Temple's bound by hand for the lowest S level of charges −3, −2, +7 with masses 2, 3, ∞

Particles 1, 2 and 3 have charges −3, −2, +7 and masses 2, 3, ∞, and move in continuous space. With ħ = 1,
H = p₁²/4 + p₂²/6 − 21/r₁ − 14/r₂ + 6/r₁₂,
where r₁ and r₂ are measured from particle 3.
The S sector has L = 0 and even parity. Its continuum starts at E∞ = −441, the 1s energy of the pair (1, 3). Enclose its lowest level E₁ with a single exponential, relative to the binding energy B = E∞ − E₁.

Bounds are rounded outwards (lower ones down, upper ones up). Gaps and the final percentages come from the printed numbers.

The next level. Removing the positive term 6/r₁₂ lowers the first levels to −735 (1s1s), −514.5 (1s2s) and −473.66… (1s3s). On 1s1s and 1s2s, r₁₂ has the matrix D ≈ [0.052083, −0.010726; −0.010726, 0.14800], and by Cauchy–Schwarz 1/r₁₂ is at least the operator that is D⁻¹ on them and 0 elsewhere (Bazley's projection). Adding 6D⁻¹ to their energies gives [−618.05, 8.48; 8.48, −473.35], with eigenvalues −618.5 and −472.9. 1s3s and the higher states stay put, so, rounding down, E₂ ≥ −474. With no level in between, (H − E₁)(H + 474) ≥ 0, which is Temple's E₁ ≥ ⟨H⟩ − σ²/(−474 − ⟨H⟩) for a state with ⟨H⟩ < −474 and variance σ².

An uncorrelated function. Take φ = exp(−40r₁ − 38.5r₂), with θᵢ the angle at particle i:
Hφ/φ = −15529/24 − 1/r₁ − 7/(6r₂) + 6/r₁₂.
Here ⟨1/r₁⟩ = 40, ⟨1/r₂⟩ = 38.5 and ⟨1/r₁₂⟩ ≈ 24.5205, so ⟨H⟩ ≈ −647.042 − 40.000 − 44.917 + 147.123 = −584.836, which rounds up to −584.83. Also ⟨1/r₁₂²⟩ ≈ 1026.22, ⟨1/r₁²⟩ = 3200, ⟨1/(r₁r₁₂)⟩ ≈ 1169.57, ⟨1/r₂²⟩ = 2964.5 and ⟨1/(r₂r₁₂)⟩ ≈ 1140.15. The covariances of 1/r₁, 1/r₂ and 1/r₁₂ are
[1600, 0, 189; 0, 1480, 196; 189, 196, 425].
Weighted by the coefficients in Hφ/φ, the diagonal gives 1600 + 2014 + 15300 and the cross terms −5012, so σ² ≈ 13900. Subtracting 13900/110.83 gives −711 ≤ E₁ ≤ −584.83.

A correlated function. Take φ = exp(−42r₁ − 41.5r₂ + 4.85r₁₂):
Hφ/φ ≈ −737.843 − 1/(6r₂) + 47/(24r₁₂) + 101.85 cos θ₁ + 67.092 cos θ₂.
Here ⟨1/r₂⟩ ≈ 38.294, ⟨1/r₁₂⟩ ≈ 22.582, ⟨cos θ₁⟩ ≈ 0.65314 and ⟨cos θ₂⟩ ≈ 0.66101, so ⟨H⟩ ≈ −737.843 − 6.382 + 44.223 + 66.522 + 44.348 = −589.132, which rounds up to −589.13. The covariances of 1/r₂, 1/r₁₂, cos θ₁ and cos θ₂ are
[1520, 187, 4.45, −5.90; 187, 344, −1.97, −2.00; 4.45, −1.97, 0.181, −0.0475; −5.90, −2.00, −0.0475, 0.177].
Weighted by the coefficients in Hφ/φ, the diagonal gives 42 + 1319 + 1878 + 797 and the cross terms −2102, so σ² ≈ 1930. Subtracting 1930/115.13 gives −605.90 ≤ E₁ ≤ −589.13.

For scale, a separate calculation with 91 Hylleraas terms gives −591.4422 ≤ E₁ ≤ −591.4400, whose upper end gives B ≈ 150. These are several choices of exp(−αr₁ − βr₂ + γr₁₂), some tuned on a coarse grid:
choice | α, β, γ | E₁ ≤ | σ² | E₁ ≥ | gap/B
hydrogenic | 42, 42, 0 | −577.50 | 17500 | −747 | 1.1
tuned for ⟨H⟩ at γ = 0 | 38.5, 36, 0 | −586.43 | 15680 | −726 | 0.93
tuned for Temple at γ = 0 | 40, 38.5, 0 | −584.83 | 13900 | −711 | 0.84
tuned for ⟨H⟩ | 41, 38.5, 3.8 | −590.19 | 3073 | −616.64 | 0.18
tuned for Temple | 42, 41.5, 4.85 | −589.13 | 1930 | −605.90 | 0.11
exact cusps | 42, 42, 7.2 | −586.946 | 4303 | −625.05 | 0.25

One more term, ψ = (1 + t f) exp(−42r₁ − 41.5r₂ + 4.85r₁₂), with t chosen for the lower bound:
f | t | E₁ ≤ | σ² | E₁ ≥ | gap/B
r₁₂² | −8.8 | −588.496 | 1731 | −603.62 | 0.10
r₁r₂ cos θ₃ | 35 | −589.809 | 1182 | −600.02 | 0.068
(r₁ − r₂)² | 4.4 | −589.339 | 1840 | −605.30 | 0.11
r₂² | 28 | −590.08 | 1723 | −604.93 | 0.099
The table leaves out f = r₁₂, r₁r₂, r₁, r₂ and (r₁₂ − r₂), each of which removes under 3% of the lower bound's error. For f = r₁r₂ cos θ₃, in Lehmann's form, E₁ ≥ −474 + ‖(H + 474)ψ‖²/⟨ψ|H + 474|ψ⟩ ≈ −474 − (15186 − 37.418t + 0.47062t²)/(115.13 + 0.012006t − 7.0415e-4t²), which at t = 35 is at least −600.02.

Measured from −591.4400, that function's upper bound is 1.1% of B higher and its lower bound 5.7% lower, against 96% without repulsion. Bazley's small matrix itself gives E₁ ≥ −619, which is 18% lower.